Lower bounds from smaller clusters, for an exciton on a neutral double donor with hole mass 1 and electron mass 8 in a plane

Five point charges move in a continuous plane, with H = Σ pᵢ²/2mᵢ + Σᵢ<ⱼ qᵢqⱼ/rᵢⱼ and ħ = 1. Particles 1 to 5 have charges +2, −1, −1, −1, +1 and masses ∞, 8, 8, 8, 1. E is the bottom of the spectrum. No exclusion principle is imposed, as if identical particles were bosons or all had different internal states. Labels such as 12 name groups of particles. Bound E by splitting H.

Bounds are rounded outwards (lower ones down, upper ones up). Gaps, and percentages of them, come from the printed numbers.

If H is split into pieces, E is at least the sum of their ground energies. An attraction −g/r with kinetic energy νk²/2, where the momentum k is conjugate to the separation, has the ground energy −2g²/ν. An isolated pair has ν = 1/mᵢ + 1/mⱼ:
attracting pairs | g | ν | energy alone
12, 13, 14 | 2 | 0.125 | −64
25, 35, 45 | 1 | 1.125 | −16/9

Drop the repulsions (15, 23, 24, 34) and divide each particle's kinetic energy equally among its attractions. Rounded down, the pairs get ν₁₂ = ν₁₃ = ν₁₄ = 0.0625; ν₂₅ = ν₃₅ = ν₄₅ = 0.3958, so E ≥ −2[3 × 4/0.0625 + 3 × 1/0.3958] ≥ −399.16. Better, particle 2 gives all to 12; 3 gives all to 13; 4 gives all to 14; 5 gives 1/3 to 25, 1/3 to 35 and 1/3 to 45. Then ν₁₂ = ν₁₃ = ν₁₄ = 0.125; ν₂₅ = ν₃₅ = ν₄₅ = 1/3, and E ≥ −2[3 × 4/0.125 + 3 × 1/(1/3)] = −210.00. Letting each k mix in the other particles' momenta was found to gain under 2%.

A triple can also keep part of a repulsion. Each takes a positive part of the kinetic form, which fixes its three ν (rounded here, with their shares of the isolated values; the rest of each is spent in triples that lack that pair). Its energy is at least inf (hφ)/φ for its Hamiltonian h and any φ > 0 (Barta). Here log φ is a polynomial of 255 terms in compactified distances, and Bernstein expansions verify the infimum. With optimized shares:
123 (and likewise 124, 134): potential −0.92/r₁₂ − 0.92/r₁₃ + 1/r₂₃, with ν₁₂ = 0.05628 (45%), ν₁₃ = 0.05628 (45%), ν₂₃ = 0.10332 (41%). Its pair 12 alone would have −30.08, and the triple is above −32.410.
125 (and likewise 135, 145): potential −0.16/r₁₂ − 1/r₂₅ + (2/3)/r₁₅, with ν₁₂ = 0.01229 (9.8%), ν₂₅ = 0.40549 (36%), ν₁₅ = 0.32587 (33%). Its pair 25 alone would have −4.932, and the triple is above −5.147.
No attraction goes to 235, 245 or 345. So E ≥ −3 × 32.410 − 3 × 5.147 ≥ −112.68.

From above, 300 correlated Gaussians give E ≤ −105.39, in ball arithmetic. Relative to that energy:
pieces | E ≥ | gap | seconds
pairs, equal shares | −399.16 | 279% | –
pairs, tuned shares | −210.00 | 99% | –
triples | −112.68 | 6.9% | 59
Thus −112.68 ≤ E ≤ −105.39, from the row for triples. Triples close 93% of the gap that pairs leave.

The rest is uncertified. The triples' own trial energies add up to −110.92, so up to about 24% of their gap comes from bounding them, and the rest from the splitting. With the repulsions dropped, the best triples would give about −208. In the Gaussian state the repulsion is 7.18 (15) and 64.2 (23, 24, 34), or 68% of the pairs' gap of 104.61. Each triple's mean in that state exceeds its bound. The last column is the loss, relative to |E|, of the best splitting without that triple and its copies.
triple | mean | excess, over all copies | loss without it
123 (×3) | −30.637 | 5.319 | 77%
125 (×3) | −4.494 | 1.959 | 11%

The relaxations' optimal ⟨1/r⟩, beside the Gaussian state's:
pairs | coupling | triples' optimum | Gaussians
12, 13, 14 | −2 | 44 | 45.2
15 | +2 | 3.6 | 3.59
23, 24, 34 | +1 | 17 | 21.4
25, 35, 45 | −1 | 5.1 | 3.64